The first electron miniband of a CdZnSe/ZnSe superlattice with six layers in 8.2 nm

At zero in-plane momentum, an electron's envelope u(z) has H = −(d/dz) p (d/dz) + V, with p = (38.1/m) meV nm² for a relative mass m. These model layers repeat without end:

layer | material | d (nm) | V (meV) | m
1 | ZnSe | 0.5 | 250 | 0.16
2 | Cd0.3Zn0.7Se | 2 | 0 | 0.14
3 | Cd0.15Zn0.85Se | 1 | 120 | 0.15
4 | ZnSe | 1.2 | 250 | 0.16
5 | Cd0.3Zn0.7Se | 2 | 0 | 0.14
6 | Cd0.15Zn0.85Se | 1.5 | 120 | 0.15

Enclose miniband 1 for all Bloch vectors, in meV.

All bounds are rounded outwards (lower ones down, upper ones up). Widths, gaps and percentages come from the printed bounds.

A free (Neumann) cut lets u jump, so it can only lower the levels. A hard (Dirichlet) one forces u = 0, and can only raise them. Neither leaves any dependence on the Bloch vector. Cutting all six interfaces leaves boxes with levels V + p(jπ/d)², from j = 0 if free and j = 1 if hard. Here p ≈ 238.13, 272.14, 254.0, 238.13, 272.14, 254.0 and pπ²/d² ≈ 9401, 671.5, 2507, 1632, 671.5, 1114. Rounded outwards, the free levels start 0, 0 and the hard ones 672, 672.

Cutting through the middles of layers 1 and 4 leaves two wells.

between layers | lowest free levels ≥ | lowest hard levels ≤
1 and 4 | 67.6, 315.3 | 209.0
4 and 1 | 78.6 | 169.5, 611.7

Sorted, these put miniband 1 in [67.6, 169.5] and miniband 2 above 78.6, which doesn't separate them.

Each level is certified by a count. A layer's solution with end values u and w gives ⟨H − E⟩ = a(u² + w²) − 2buw, where q = √(|E − V|/p), a = pq cot qd and b = pq/sin qd (hyperbolic if E < V). Adding these forms gives an exact Schur complement, a cyclic matrix in which neighbouring interfaces couple by −b (the last by +b if u is antiperiodic). So the levels below E number Σ ⌊qd/π⌋, over layers with E > V, plus that matrix's negative pivots (Wittrick–Williams).

By Floquet theory the bottom of miniband 1 is the first periodic level. At E = 76.8, with p and q unrounded in the later columns:

layer | E − V | q | qd | a | b
1 | −173.2 | 0.8528 | 0.426 | 504.773 | 462.117
2 | 76.8 | 0.5312 | 1.062 | 80.551 | 165.497
3 | −43.2 | 0.4124 | 0.412 | 268.239 | 246.940
4 | −173.2 | 0.8528 | 1.023 | 263.317 | 167.608
5 | 76.8 | 0.5312 | 1.062 | 80.551 | 165.497
6 | −43.2 | 0.4124 | 0.619 | 190.402 | 158.997

From the interface before layer 1, the diagonal is 695.175, 585.324, 348.790, 531.556, 343.868, 270.953 and the corner entry −158.997. These rounded entries have pivots 695, 278, 250, 288, 246, 0.23, of the same signs as the exact ones, so the count is 0 + 0 = 0 and the bottom is above 76.8.

The top of miniband 1 is the first antiperiodic level. At E = 104:

layer | E − V | q | qd | a | b
1 | −146 | 0.7830 | 0.392 | 500.34 | 464.30
2 | 104 | 0.6182 | 1.236 | 58.46 | 178.10
3 | −16 | 0.2510 | 0.251 | 259.31 | 251.35
4 | −146 | 0.7830 | 0.940 | 253.67 | 171.99
5 | 104 | 0.6182 | 1.236 | 58.46 | 178.10
6 | −16 | 0.2510 | 0.376 | 177.26 | 165.40

From the interface before layer 1, the diagonal is 677.60, 558.80, 317.77, 512.98, 312.13, 235.72 and the corner entry 165.40. These rounded entries have pivots 678, 241, 186, 173, 141, −0.43, of the same signs as the exact ones, so the count is 0 + 1 = 1 and the top is below 104.

Bisecting on the same count gives the levels for each choice of cut:

cut at | bottom ≥ | top ≤ | excess over the last row's width | time
every interface | 0 | 672 | 2381% | –
every barrier | 67.6 | 169.5 | 276% | 0.2 s
middle of layer 1 only | 70.2 | 118.2 | 77% | 0.1 s on average
middle of layer 2 only | 76.8 | 112.6 | 32% | –
middle of layer 3 only | 65.7 | 106.7 | 51% | –
middle of layer 4 only | 75.3 | 104.3 | 7.1% | –
middle of layer 5 only | 73.1 | 110.3 | 37% | –
middle of layer 6 only | 74.1 | 118.2 | 63% | –
no cut | 76.83 | 103.92 | – | 84 ms

The free cut in layer 1 loses about 6.6 at the bottom. Adding γu² just after it and subtracting γu² just before it changes nothing in the uncut crystal, but makes the bound 75.08 at γ = 23, 76.83 at γ = 46 and 69.54 at γ = 92 meV nm. These γ are chosen from the uncut crystal's edge state, as about half, once and twice its p(du/dz)/u ≈ 46.1 there.

With no cut, the bottom is also at most 76.84 and the top at least 103.91, so the width lies in [27.07, 27.09]. Miniband 2 starts in [119.74, 119.75], so the gap above lies in [15.82, 15.84].